Local energies for the four-state quantum Potts model on two triangles that share a side

The bonds ⟨ij⟩ are 1–2, 1–3, 2–3, 2–4, 3–4. Each site has one of four colours. A bond with equal colours has energy J, and each change of one site's colour has amplitude −h. Enclose the lowest eigenvalue E₀ for
  (a) J = 2; h = 1
  (b) J = 4; h = 1
  (c) J = −3; h = 2

Bounds are rounded outwards (lower ones down, upper ones up). Percentages come from the rounded numbers as printed.

(a) No off-diagonal element is positive, so by Perron–Frobenius some ground state is nonnegative and has every symmetry. Up to the site permutations (1 4) and (2 3), and renaming the colours, the amplitudes (with their weights) are ψ₁ on AAAA (4), ψ₂ on AAAB (24), ψ₃ on AABA (24), ψ₄ on AABB (24), ψ₅ on AABC (96), ψ₆ on ABBA (12), ψ₇ on ABBC (24), ψ₈ on ABCA (24), ψ₉ on ABCD (24). The weight w counts the configurations that share an amplitude. H is symmetric for the squared norm Σ wψ², and ⟨H⟩ = Σ wψ(Hψ)/Σ wψ². On the amplitudes, H acts as
  (Hψ)₁ = 10ψ₁ − 6ψ₂ − 6ψ₃
  (Hψ)₂ = −ψ₁ + 4ψ₂ − 2ψ₄ − 4ψ₅ − ψ₆ − 2ψ₇
  (Hψ)₃ = −ψ₁ + 2ψ₃ − 2ψ₄ − 4ψ₅ − ψ₆ − 2ψ₈
  (Hψ)₄ = −2ψ₂ − 2ψ₃ + 4ψ₄ − 8ψ₅
  (Hψ)₅ = −ψ₂ − ψ₃ − 2ψ₄ − 2ψ₅ − ψ₇ − ψ₈ − 2ψ₉
  (Hψ)₆ = −2ψ₂ − 2ψ₃ + 2ψ₆ − 4ψ₇ − 4ψ₈
  (Hψ)₇ = −2ψ₂ − 4ψ₅ − 2ψ₆ − 2ψ₉
  (Hψ)₈ = −2ψ₃ − 4ψ₅ − 2ψ₆ − 2ψ₈ − 2ψ₉
  (Hψ)₉ = −8ψ₅ − 2ψ₇ − 2ψ₈
The row sums are −2, −6, −8, −8, −10, −10, −10, −12, −12, so E₀ ≥ −12 (Gershgorin).

For any positive ψ, the lowest level is a weighted average of the entry-by-entry ratios Hψ/ψ, as the overlap of ψ with that nonnegative ground state shows. So the least ratio is a lower bound (Barta), while ⟨H⟩ is an upper bound. ψ = (3, 4, 4, 4, 5, 5, 5, 6, 6) gives Hψ = (−18, −30, −40, −40, −49, −50, −50, −62, −62), with ratios of about −6, −7.5, −10, −10, −9.8, −10, −10, −10.33, −10.33. The least gives E₀ ≥ −31/3 ≥ −10.3334, and ⟨H⟩ = (−216 − 2880 − 3840 − 3840 − 23520 − 3000 − 6000 − 8928 − 8928)/(36 + 384 + 384 + 384 + 2400 + 300 + 600 + 864 + 864) = −364/37 ≤ −9.8378.

ψ = (7, 10, 12, 12, 15, 15, 15, 19, 19) gives Hψ = (−62, −96, −120, −116, −148, −150, −148, −190, −188), with ratios of about −8.86, −9.6, −10, −9.67, −9.87, −10, −9.87, −10, −9.89. The least gives E₀ ≥ −10, and ⟨H⟩ = (−1736 − 23040 − 34560 − 33408 − 213120 − 27000 − 53280 − 86640 − 85728)/(196 + 2400 + 3456 + 3456 + 21600 + 2700 + 5400 + 8664 + 8664) ≤ −9.8788.

Hence −10 ≤ E₀ ≤ −9.8788, a gap of 1.2% of the trial energy's depth below the best unsymmetrized configuration (at 0). Numerically (uncertified) E₀ ≈ −9.8802, so the lower bound has 99% of the slack.

(b) Now
  (Hψ)₁ = 20ψ₁ − 6ψ₂ − 6ψ₃
  (Hψ)₂ = −ψ₁ + 10ψ₂ − 2ψ₄ − 4ψ₅ − ψ₆ − 2ψ₇
  (Hψ)₃ = −ψ₁ + 6ψ₃ − 2ψ₄ − 4ψ₅ − ψ₆ − 2ψ₈
  (Hψ)₄ = −2ψ₂ − 2ψ₃ + 8ψ₄ − 8ψ₅
  (Hψ)₅ = −ψ₂ − ψ₃ − 2ψ₄ − ψ₇ − ψ₈ − 2ψ₉
  (Hψ)₆ = −2ψ₂ − 2ψ₃ + 4ψ₆ − 4ψ₇ − 4ψ₈
  (Hψ)₇ = −2ψ₂ − 4ψ₅ − 2ψ₆ + 2ψ₇ − 2ψ₉
  (Hψ)₈ = −2ψ₃ − 4ψ₅ − 2ψ₆ − 2ψ₈ − 2ψ₉
  (Hψ)₉ = −8ψ₅ − 2ψ₇ − 2ψ₈
The row sums are 8, 0, −4, −4, −8, −8, −8, −12, −12, so E₀ ≥ −12.

ψ = (2, 2, 3, 3, 4, 4, 4, 6, 6) gives Hψ = (10, −16, −22, −18, −33, −34, −32, −54, −52), with ratios of about 5, −8, −7.33, −6, −8.25, −8.5, −8, −9, −8.67. The least gives E₀ ≥ −9, and ⟨H⟩ = (80 − 768 − 1584 − 1296 − 12672 − 1632 − 3072 − 7776 − 7488)/(16 + 96 + 216 + 216 + 1536 + 192 + 384 + 864 + 864) = −2263/274 ≤ −8.2591.

ψ = (4, 6, 9, 8, 12, 13, 12, 20, 19) gives Hψ = (−10, −45, −67, −62, −101, −106, −100, −170, −160), with ratios of about −2.5, −7.5, −7.44, −7.75, −8.42, −8.15, −8.33, −8.5, −8.42. The least gives E₀ ≥ −17/2 = −8.5, and ⟨H⟩ = (−160 − 6480 − 14472 − 11904 − 116352 − 16536 − 28800 − 81600 − 72960)/(64 + 864 + 1944 + 1536 + 13824 + 2028 + 3456 + 9600 + 8664) ≤ −8.3197.

Hence −8.5 ≤ E₀ ≤ −8.3197, a gap of 2.2% of the trial energy's depth below the best unsymmetrized configuration (at 0). Numerically E₀ ≈ −8.3284, so the lower bound has 95% of the slack.

(c) Now
  (Hψ)₁ = −15ψ₁ − 12ψ₂ − 12ψ₃
  (Hψ)₂ = −2ψ₁ − 13ψ₂ − 4ψ₄ − 8ψ₅ − 2ψ₆ − 4ψ₇
  (Hψ)₃ = −2ψ₁ − 10ψ₃ − 4ψ₄ − 8ψ₅ − 2ψ₆ − 4ψ₈
  (Hψ)₄ = −4ψ₂ − 4ψ₃ − 6ψ₄ − 16ψ₅
  (Hψ)₅ = −2ψ₂ − 2ψ₃ − 4ψ₄ − 11ψ₅ − 2ψ₇ − 2ψ₈ − 4ψ₉
  (Hψ)₆ = −4ψ₂ − 4ψ₃ − 3ψ₆ − 8ψ₇ − 8ψ₈
  (Hψ)₇ = −4ψ₂ − 8ψ₅ − 4ψ₆ − 7ψ₇ − 4ψ₉
  (Hψ)₈ = −4ψ₃ − 8ψ₅ − 4ψ₆ − 4ψ₈ − 4ψ₉
  (Hψ)₉ = −16ψ₅ − 4ψ₇ − 4ψ₈
The row sums are −39, −33, −30, −30, −27, −27, −27, −24, −24, so E₀ ≥ −39.

ψ = (5, 3, 3, 3, 2, 2, 2, 2, 2) gives Hψ = (−147, −89, −80, −74, −62, −62, −58, −52, −48), with ratios of about −29.4, −29.67, −26.67, −24.67, −31, −31, −29, −26, −24. The least gives E₀ ≥ −31, and ⟨H⟩ = (−2940 − 6408 − 5760 − 5328 − 11904 − 1488 − 2784 − 2496 − 2304)/(100 + 216 + 216 + 216 + 384 + 48 + 96 + 96 + 96) ≤ −28.2098.

ψ = (12, 8, 6, 6, 5, 5, 5, 4, 4) gives Hψ = (−348, −222, −174, −172, −141, −143, −143, −116, −116), with ratios of about −29, −27.75, −29, −28.67, −28.2, −28.6, −28.6, −29, −29. The least gives E₀ ≥ −29, and ⟨H⟩ = (−16704 − 42624 − 25056 − 24768 − 67680 − 8580 − 17160 − 11136 − 11136)/(576 + 1536 + 864 + 864 + 2400 + 300 + 600 + 384 + 384) ≤ −28.4324.

Hence −29 ≤ E₀ ≤ −28.4324, a gap of 4.2% of the trial energy's depth below the best unsymmetrized configuration (at −15). Numerically E₀ ≈ −28.4440, so the lower bound has 98% of the slack.